23 free fermions in a polyomino of 14 squares

· A B C · ·
· D E F G H
I J K L · ·
· M N · · ·

A to N are unit squares. Spinless fermions fill the lowest 23 levels λₙ of the continuum −∇² in their union, which has hard walls. Bound each level and the total energy. Which level is sin πx sin πy?

Bounds are rounded outwards (lower ones down, upper ones up). Gaps and percentages come from the printed bounds.

With area 14, the Li–Yau bound on the sum is 2π×23²/14 ≥ 237.4. Cutting the region into rectangles, and freeing each side that isn't entirely wall, lowers every level. A rectangle's levels are π² times the sum of (half-waves/length)² along x and y:

piece | size | hard on | levels/π²
ABCDEF | 3×2 | left, top | (1/6)² + (1/4)² = 13/144; (1/2)² + (1/4)² = 5/16; (1/6)² + (3/4)² = 85/144; (5/6)² + (1/4)² = 109/144; (1/2)² + (3/4)² = 13/16; (5/6)² + (3/4)² = 181/144; (7/6)² + (1/4)² = 205/144; (1/6)² + (5/4)² = 229/144; (1/2)² + (5/4)² = 29/16; (7/6)² + (3/4)² = 277/144; (5/6)² + (5/4)² = 325/144; too high: (3/2)² + (1/4)² = 37/16
GH | 2×1 | right, bottom, top | (1/4)² + 1 = 17/16; (3/4)² + 1 = 25/16; too high: (5/4)² + 1 = 41/16
I | 1×1 | left, bottom, top | (1/2)² + 1 = 5/4; too high: (3/2)² + 1 = 13/4
JKMN | 2×2 | bottom | 0 + (1/4)² = 1/16; (1/2)² + (1/4)² = 5/16; 0 + (3/4)² = 9/16; (1/2)² + (3/4)² = 13/16; 1 + (1/4)² = 17/16; 0 + (5/4)² = 25/16; 1 + (3/4)² = 25/16; (1/2)² + (5/4)² = 29/16; too high: (3/2)² + (1/4)² = 37/16
L | 1×1 | right, bottom | (1/2)² + (1/2)² = 1/2; too high: (1/2)² + (3/2)² = 5/2

Hard partitions raise every level:

piece | size | levels/π²
ABCDEFJKL | 3×3 | (1/3)² + (1/3)² = 2/9; (1/3)² + (2/3)² = 5/9; (2/3)² + (1/3)² = 5/9; (2/3)² + (2/3)² = 8/9; (1/3)² + 1 = 10/9; 1 + (1/3)² = 10/9; (2/3)² + 1 = 13/9; 1 + (2/3)² = 13/9; (1/3)² + (4/3)² = 17/9; (4/3)² + (1/3)² = 17/9; 1 + 1 = 2; (2/3)² + (4/3)² = 20/9; (4/3)² + (2/3)² = 20/9; 1 + (4/3)² = 25/9; (4/3)² + 1 = 25/9; (1/3)² + (5/3)² = 26/9; (5/3)² + (1/3)² = 26/9; (2/3)² + (5/3)² = 29/9; (5/3)² + (2/3)² = 29/9; too high: (4/3)² + (4/3)² = 32/9
GH, MN | 2×1 | (1/2)² + 1 = 5/4; 1 + 1 = 2; too high: (3/2)² + 1 = 13/4
I | 1×1 | 1 + 1 = 2; too high: 1 + 2² = 5

Crouzeix–Raviart levels μₙ on triangles of diameter at most h give 1/λₙ ≤ 1/μₙ + (0.1893h)² (Liu). This proves λ₂₇ ≥ 31.2, which lets the Lehmann–Goerisch method turn 26 piecewise polynomial Ritz functions into lower bounds. Level by level, there are four lower bounds and two upper ones:

n | ≥ cut | ≥ enclosing 6×4 box | ≥ Liu | ≥ Lehmann | ≤ Ritz | ≤ partitioned
1 | 0.61 | 0.89 | 1.82 | 1.83287 | 1.83289 | 2.20
2 | 0.89 | 1.71 | 3.82 | 3.84331 | 3.84333 | 5.49
3 | 3.08 | 2.74 | 5.02 | 5.05286 | 5.05288 | 5.49
4 | 3.08 | 3.08 | 6.70 | 6.72948 | 6.72949 | 8.78
5 | 4.93 | 3.56 | 8.00 | 8.06920 | 8.06923 | 10.97
6 | 5.55 | 4.93 | 9.20 | 9.26616 | 9.26619 | 10.97
7 | 5.82 | 5.00 | 10.73 | 10.80868 | 10.80870 | 12.34
8 | 7.47 | 5.82 | 11.00 | 11.07967 | 11.07969 | 12.34
9 | 8.01 | 6.64 | 11.96 | 12.02556 | 12.02557 | 14.26
10 | 8.01 | 6.85 | 13.65 | 13.74204 | 13.74207 | 14.26
11 | 10.48 | 7.47 | 14.40 | 14.50711 | 14.50714 | 18.65
12 | 10.48 | 8.01 | 14.76 | 14.86348 | 14.86351 | 18.65
13 | 12.33 | 9.32 | 16.15 | 16.27066 | 16.27070 | 19.74
14 | 12.40 | 9.93 | 17.06 | 17.21120 | 17.21123 | 19.74
15 | 14.05 | 10.14 | 18.76 | 18.91894 | 18.91897 | 19.74
16 | 15.42 | 10.48 | 19.60 | 19.73920 | 19.73921 | 19.74
17 | 15.42 | 10.96 | 20.14 | 20.35491 | 20.35501 | 21.94
18 | 15.42 | 12.33 | 20.97 | 21.15467 | 21.15471 | 21.94
19 | 15.69 | 12.33 | 23.11 | 23.35919 | 23.35937 | 27.42
20 | 17.88 | 12.40 | 23.97 | 24.25739 | 24.25754 | 27.42
21 | 17.88 | 14.05 | 24.89 | 25.18719 | 25.18754 | 28.52
22 | 18.98 | 14.25 | 25.28 | 25.58589 | 25.58621 | 28.52
23 | 22.27 | 15.42 | 27.60 | 27.94675 | 27.94747 | 31.81

Below, bracketing sums the cut and partitioned columns, and the finer Liu row and the last row sum theirs. The other rows are separate runs. Rows with a polynomial degree use Lehmann–Goerisch and Ritz, on meshes that are plain or graded towards the re-entrant corners. Liu's totals are compared with the last upper bound.

method | size | total ≥ | total ≤ | gap/upper | time
bracketing | 5 and 4 pieces | 246 | 401 | 39% | –
Liu, h = 0.35 | 632 edges | 311.3 | – | 12% | 0.1 s
Liu, h = 0.088 | 10592 edges | 348.5 | – | 0.94% | 1.9 s
degree 2 | 185 functions | no bound, as Ritz value 26 is 32.46 | 366.1 | – | 10 ms
degree 3 | 445 functions | 346.5 | 352.8 | 1.8% | 40 ms
degree 3, graded | 955 functions | 349.8 | 352.2 | 0.68% | 80 ms
degree 5, graded | 4201 functions | 351.8064 | 351.8087 | 0.00065% | 0.5 s

The function sin πx sin πy vanishes on every grid line, so 2π² = 19.739… is an exact level. Only the enclosure of λ₁₆ contains it, so it is that level, and simple. It has 14 nodal domains, where Courant's theorem allows 16.